Bounds on the spread of a π₁ hole in 3-fluorophenol

3-Fluorophenol, C₆H₅FO, is the planar ring C(OH)–CH–C(F)–CH–CH–CH, numbered 1 to 6 in that order, with O7 on C1 and F8 on C3. The ring atoms lie on a circle in the yz plane, with z pointing from its centre to C1 and numbers increasing from +z towards +y, and outside bonds are radial (120° angles within substituents, O–H turned towards the next ring atom). It has C1–C2 = 1.41, C2–C3 = 1.39, C3–C4 = 1.39, C4–C5 = 1.40, C5–C6 = 1.40, C6–C1 = 1.40, C1–O7 = 1.35, C3–F8 = 1.34, O–H = 0.97 and C–H = 1.09 Å. Ĥ is the Coulomb Hamiltonian of 10 π electrons (48 more are frozen) in 8 orbitals: π₁² π₂² π₃² π₄² π₅² of Hartree–Fock (RHF) in cc-pVDZ, and the 3 virtual π combinations closest to the STO-3G space. Its rounded integrals define a finite-basis problem, not the continuum one. Energies are in eV, with totals counted from E(RHF) = −404.439 Eh. The Fock levels are π₁ −18.89 (85% on F8), π₂ −16.24 (65% on O7), π₃ −13.17, π₄ −9.43 (35% on C2), π₅ −8.72 (32% on C4), π₆ 6.09 (34% on C5), π₇ 6.41 (32% on C1) and π₈ 12.32. Percentages are uncertified weights of orbitals on atoms and, below, of vectors in excitations i → a of the RHF determinant (only the largest are listed).

ψ is the lowest of 1176 ¹A′ states (in Cs). An electron is suddenly removed from π₁. Bound the probability F(t) that the ion is left less than t above ψ, from k Lanczos steps on the normalized hole state. Their diagonal and off-diagonal elements a_k and b_k are fixed by its first 2k energy moments (ψ comes from an untimed, verified diagonalization). Bounds are rounded outwards. Widths are taken from the printed bounds; other table entries, intermediate steps and diagnostics use unrounded values.

The π₁ spin orbital has occupation 0.9987, and its hole spreads over 2352 ²A″ states with mean a₁ = 18.834, against Koopmans' 18.89. The variance, b₁² = 3.847², is 21% π₁ π₄ → π₇, 16% π₁ π₅ → π₆ and 8.4% π₁ π₃ → π₇. By Cantelli, F(15) ≤ 3.847²/(3.847² + 3.834²) ≈ 0.502 and F(27) ≥ 8.166²/(3.847² + 8.166²) ≈ 0.818.

With a₂ = 38.941 and b₂ = 11.464, the orthonormal polynomials at t = 21 are p₁ = 2.166/3.847 = 0.5630 and p₂ = (−17.941×0.5630 − 3.847)/11.464 = −1.2167. So a line at 21 can hold at most 1/(1 + 0.5630² + 1.2167²) ≈ 0.358. It does so when the Lanczos matrix is extended to 3×3 with the diagonal element 21 − 11.464×0.5630/(−1.2167) ≈ 26.3, which gives the rounded weights 0.6278 at 17, 0.3575 at 21 and 0.0147 at 46.1. By the Chebyshev–Markov–Stieltjes inequalities, its weight below t, without and with that line, encloses the true one: F(21) is in [0.627, 0.986]. No gap is needed.

The chain goes on with (a, b) = (41.6, 8.7), (41.2, 20.0), …, and 32 steps take 150 ms. The table bounds F(t), and its last row the most that any cell of a fine partition of the energy axis can hold:
t | k = 1 | k = 2 | k = 4 | k = 8 | k = 16 | k = 32
15 | [0, 0.502] | [0, 0.199] | [0, 0.025] | [0, 0.017] | [0, 0.005] | [0, 0.003]
17 | [0, 0.815] | [0, 0.642] | [0, 0.289] | [0, 0.220] | [0, 0.165] | [0.001, 0.095]
18 | [0, 0.956] | [0, 0.952] | [0.020, 0.936] | [0.043, 0.930] | [0.101, 0.914] | [0.215, 0.863]
19 | [0.001, 1] | [0.127, 0.983] | [0.615, 0.944] | [0.704, 0.936] | [0.745, 0.933] | [0.813, 0.928]
20 | [0.083, 1] | [0.425, 0.985] | [0.793, 0.947] | [0.838, 0.940] | [0.871, 0.935] | [0.903, 0.931]
21 | [0.240, 1] | [0.627, 0.986] | [0.849, 0.951] | [0.877, 0.943] | [0.905, 0.937] | [0.919, 0.933]
23 | [0.539, 1] | [0.807, 0.988] | [0.889, 0.962] | [0.905, 0.952] | [0.923, 0.940] | [0.928, 0.936]
27 | [0.818, 1] | [0.907, 0.992] | [0.915, 0.987] | [0.926, 0.975] | [0.932, 0.964] | [0.935, 0.953]
any one line | ≤ 1 | ≤ 0.98 | ≤ 0.94 | ≤ 0.92 | ≤ 0.87 | ≤ 0.72

Diagonalization (uncertified) finds the main lines 0.47 at 17.54 (44% π₁ hole), 0.41 at 18.28 (38% π₁ hole), 0.016 at 19.43 (16% π₅² → π₈) and 0.014 at 28.94 (11% π₁ π₄ π₅ → π₆ π₇). The widest interval left, at t = 18, is 0.28 eV from the line at 18.28. No line has half the weight, but 32 steps do not prove it.

For each hole, the same bounds on F at a window's two ends bound the weight in it:
hole | occupation | a₁ | b₁ | k | heaviest Ritz line | window | weight in it
π₁ | 0.999 | 18.83 | 3.85 | 32 | 0.463 at 17.48 | 15 to 19 | [0.811, 0.928]
π₂ | 0.996 | 16.22 | 3.72 | 32 | 0.761 at 14.91 | 13 to 17 | [0.818, 0.871]
π₃ | 0.986 | 13.44 | 3.23 | 32 | 0.784 at 12.04 | 10 to 14 | [0.784, 0.786]
π₄ | 0.963 | 10.13 | 3.09 | 32 | 0.937 at 9.38 | 7 to 11 | [0.936, 0.938]
π₅ | 0.964 | 9.37 | 3.19 | 32 | 0.945 at 8.67 | 7 to 11 | [0.945, 0.946]